A one-dimensional cluster A₂BC with contact forces

The real line holds two bosons A of mass 1, one particle B of mass 3 and a fixed centre C. H = Σpᵢ²/2mᵢ + Σgᵢⱼδ(xᵢ − xⱼ) over six pairs (ħ = 1), where g(AA) = 0, g(AB) = 1, g(AC) = −1 and g(BC) = −2. Is A₂BC stable, and where is the bottom E of its spectrum?

Decimal bounds are rounded outwards (lower ones down, upper ones up). Percentages come from the printed bounds.

A pair of reduced mass μ has the cusp exp(−κ|x|), with κ = −μg: κ(AA) = 0 × 1/2 = 0, κ(AB) = −1 × 3/4 = −3/4, κ(AC) = 1 × 1 = 1 and κ(BC) = 2 × 3 = 6. So AC is bound at −½ × 1 × 1 = −1/2 and BC is bound at −½ × 6 × 2 = −6.

Share each particle's kinetic energy equally among its attractive pairs (one for A, one for B), which then have reduced masses μ(AC) = 1 and μ(BC) = 3. Dropping the AB repulsion leaves E ≥ −Σμg²/2 = −7.

Barta: E is at least the least Hψ/ψ of any positive ψ. The product ψ of the six cusps cancels every δ, and decays in each gap at the rate a = Σκ of the pairs spanning it. With vᵢ = −∂ᵢ ln ψ/mᵢ, the six orderings up to reflection have
ordering | a | v | Hψ/ψ = −Σ½mv² | probability
AABC | 1/4, 1/2, 8 | −1/4, −1/4, −5/2, 0 | −1/32 − 1/32 − 75/8 = −151/16 | 225/1252
AACB | 1/4, 1/2, 9/2 | −1/4, −1/4, 0, 3/2 | −1/32 − 1/32 − 27/8 = −55/16 | 100/313
ABAC | 1/4, 25/4, 8 | −1/4, −2, −7/4, 0 | −1/32 − 6 − 49/32 = −121/16 | 9/626
ABCA | 1/4, 25/4, 1/4 | −1/4, −2, 0, 1/4 | −1/32 − 6 − 1/32 = −97/16 | 144/313
ACAB | 1/4, 25/4, 9/2 | −1/4, 0, 7/4, 3/2 | −1/32 − 49/32 − 27/8 = −79/16 | 8/313
BAAC | 9/2, 25/4, 8 | −3/2, −7/4, −7/4, 0 | −27/8 − 49/32 − 49/32 = −103/16 | 1/1252
The least value, in AABC, proves E ≥ −151/16 = −9.4375. The probabilities go as 1/Πa, and averaging gives E ≤ −7291/1252 ≤ −5.8234.

The v need not be a gradient. Squaring ∂ᵢ + mᵢvᵢ proves E ≥ −max Σ½mv² whenever the separation speeds of two neighbours, before and after their exchange, add up to at least −2g: 0 for AA, −2 for AB, 2 for AC and 4 for BC. The centre C keeps v = 0. The optimum rounds to this, with v reversed and negated in mirror images.
ordering | v | Σ½mv²
AABC | −0.13, −0.13, −2, 0 | 6.0169
AACB | −0.17, −0.17, 0, 2 | 6.0289
ABAC | −0.12, −1.7, −1.83, 0 | 6.01665
ABCA | −0.13, −2, 0, 0.17 | 6.0229
ACAB | −0.21, 0, 1.83, 1.7 | 6.0315
BAAC | −1.37, −1.79, −1.79, 0 | 6.01945
In ABCA, for instance, AB has −1.87 − 0.13 = −2 with BACA, BC has 2 + 2 = 4 with ACBA and CA has 0.17 + 1.83 = 2 with ABAC. Hence E ≥ −6.0315.

For an upper bound, let the rate in a gap depend freely on the two groups that it separates: a = 0.01 for A–ABC, 6 for B–A₂C, 6 for C–A₂B, 0.019 for A₂–BC and 6 for AB–AC.
ordering | probability | v | Σ½mv² | contacts Σga
AABC | 0.2560 | −0.01, −0.009, −5981/3000, 0 | 5.962 | 0.019 − 12 = −11.981
AACB | 0.2560 | −0.01, −0.009, 0, 2 | 6.000 | −0.019 − 12 = −12.019
ABAC | 0.0008 | −0.01, −599/300, 0, 0 | 5.980 | 0.01 + 6 − 6 = 0.01
ABCA | 0.4864 | −0.01, −599/300, 0, 0.01 | 5.980 | 0.01 − 12 − 0.01 = −12
ACAB | 0.0008 | −0.01, 0, 0, 2 | 6.000 | −0.01 − 6 + 6 = −0.01
BAAC | under 0.0001 | −2, 0, 0, 0 | 6.000 | 6 − 6 = 0
The unrounded entries give E ≤ −5.9998, and sums of 3, 8 and 24 such functions, with identical particles told apart and then symmetrized, give −6.0000, −6.0017 and −6.0057 (1.4 s).

Against E ≤ −6.0057, relative gaps are 17% for shared kinetic energy, 57% for Barta and 0.29% for the unrounded v, whose bound is −6.0230 (20 ms). Dropping the AB repulsion lowers that to −7.000.

The same bound on the fragments gives thresholds of at least −6.0115 for A + ABC, −6 for A₂ + BC, −1 for B + A₂C, −1/2 for AB + AC and 0 for C + A₂B. The upper bound is not below the value for A + ABC, so stability is left open.